Temple and Schur bounds for Cu₅Fe as a centred wheel with 5 spokes

Sites 1…5 are Cu²⁺ (s = 1/2); site 6 is Fe³⁺ (s = 5/2). H = Σ J Sᵢ·Sⱼ over 10 bonds (model values, cm⁻¹):
J = 20 on 2–6, 3–6, 4–6, 5–6
J = 16 on 1–6
J = 11 on 3–4
J = 10 on 1–2, 1–5, 2–3, 4–5
Bound E(S), the lowest energy of total spin S, and find the ground state's spin.

Bounds are rounded outwards (lower ones down, upper ones up), and the squared elements w and the terms of Schur's sum are rounded up. Errors and differences come from the printed numbers.

With S(…) summing spins, H is H₀ = 11 S₃·S₄ + 10 S(1,3,4)·S(2,5) + 20 S(1…5)·S₆ plus V = −4 S₁·S₆ − 10 S₂·S₄ − 10 S₃·S₅. If S(3,4), S(1,3,4), S(2,5) and S(1…5) have spins a, b, c and d, H₀ has Kambe's levels ε = 5.5 a(a+1) − 5 b(b+1) − 5 c(c+1) − 5 d(d+1) + 10 S(S+1) − 95.75. Piece by piece,
  −4 S₁·S₆ ≥ −4×(1/2)×(5/2) = −5
  −10 S₂·S₄ ≥ −10×(1/2)×(1/2) = −2.5
  −10 S₃·S₅ ≥ −10×(1/2)×(1/2) = −2.5
So V ≥ −5 − 2.5 − 2.5 = −10.

By Weyl, a sector's nth level is at least its nth ε − 10; ρ is this bound for n = 2. Its first Kambe state has ⟨H⟩ = η ≥ E, where each bond of V adds J × projection factors × the dot product of the groups it joins. V's squared elements w to other states follow from 6j symbols, and only nonzero ones are listed. Temple gives E ≥ η − Σw/(ρ − η) if η < ρ. The Schur complement gives E ≥ L if L < ρ and Σ w/(ε − 10 − L) ≤ η − L.

S = 1, 5 multiplets: (a, b, c, d) = (1, 3/2, 1, 5/2) at ε = −137.25, (1, 3/2, 1, 3/2) at −112.25, (0, 1/2, 1, 3/2) at −108.25, (1, 3/2, 0, 3/2) at −102.25, …
  η = −137.25 − 4×(1/5)×(−31/4) − 10×(1/2)×(1/3)×(3/2) − 10×(1/3)×(1/2)×(3/2) = −136.05, and ρ = −122.25.
  To (1, 3/2, 1, 3/2) at −112.25: w = 4²×7/75 < 1.494
  To (1, 1/2, 1, 3/2) at −97.25: w = 4²×7/15 < 7.467
  Temple: E ≥ −136.05 − 8.961/13.8 ≥ −136.700.
  Schur: L = −136.412 works, as 1.494/14.162 + 7.467/29.162 ≤ 0.1055 + 0.2561 = 0.3616 ≤ 0.362.

S = 0, 1 multiplet: (a, b, c, d) = (1, 3/2, 1, 5/2) at ε = −157.25.
  η = −157.25 − 4×(1/5)×(−35/4) − 10×(1/2)×(1/3)×(3/2) − 10×(1/3)×(1/2)×(3/2) = −155.25, which is E.

Diagonalization certifies −136.3865 ≤ E(1) ≤ −136.3864. Errors from that upper end, relative to η − E ≈ −136.05 + 136.3864 = 0.3364, with Schur and Ritz keeping the lowest Kambe states exactly:
  Weyl: ≥ −147.25 (3229%)
  Temple: ≥ −136.700 (93%)
  1 state: ≥ −136.412 (7.6%), ≤ −136.05 (100%)
  2 to 4 states: ≥ −136.433 (14%), ≤ −136.096 (86%)
Schur's bound holds at every size, but need not rise with it.
With the true second level, about −110.96, in place of ρ, Temple's formula would give −136.05 − 8.961/25.09 ≈ −136.407, an error of 6.1%.

For other spins Weyl gives E(2) ≥ −107.25 from (1, 3/2, 1, 5/2), E(3) ≥ −47.25 from (1, 3/2, 1, 5/2), E(4) ≥ 32.75 from (1, 3/2, 1, 5/2), and no less for the rest. So S = 0 is lowest, by between −136.3865 + 155.25 = 18.8635 and −136.3864 + 155.25 = 18.8636 cm⁻¹.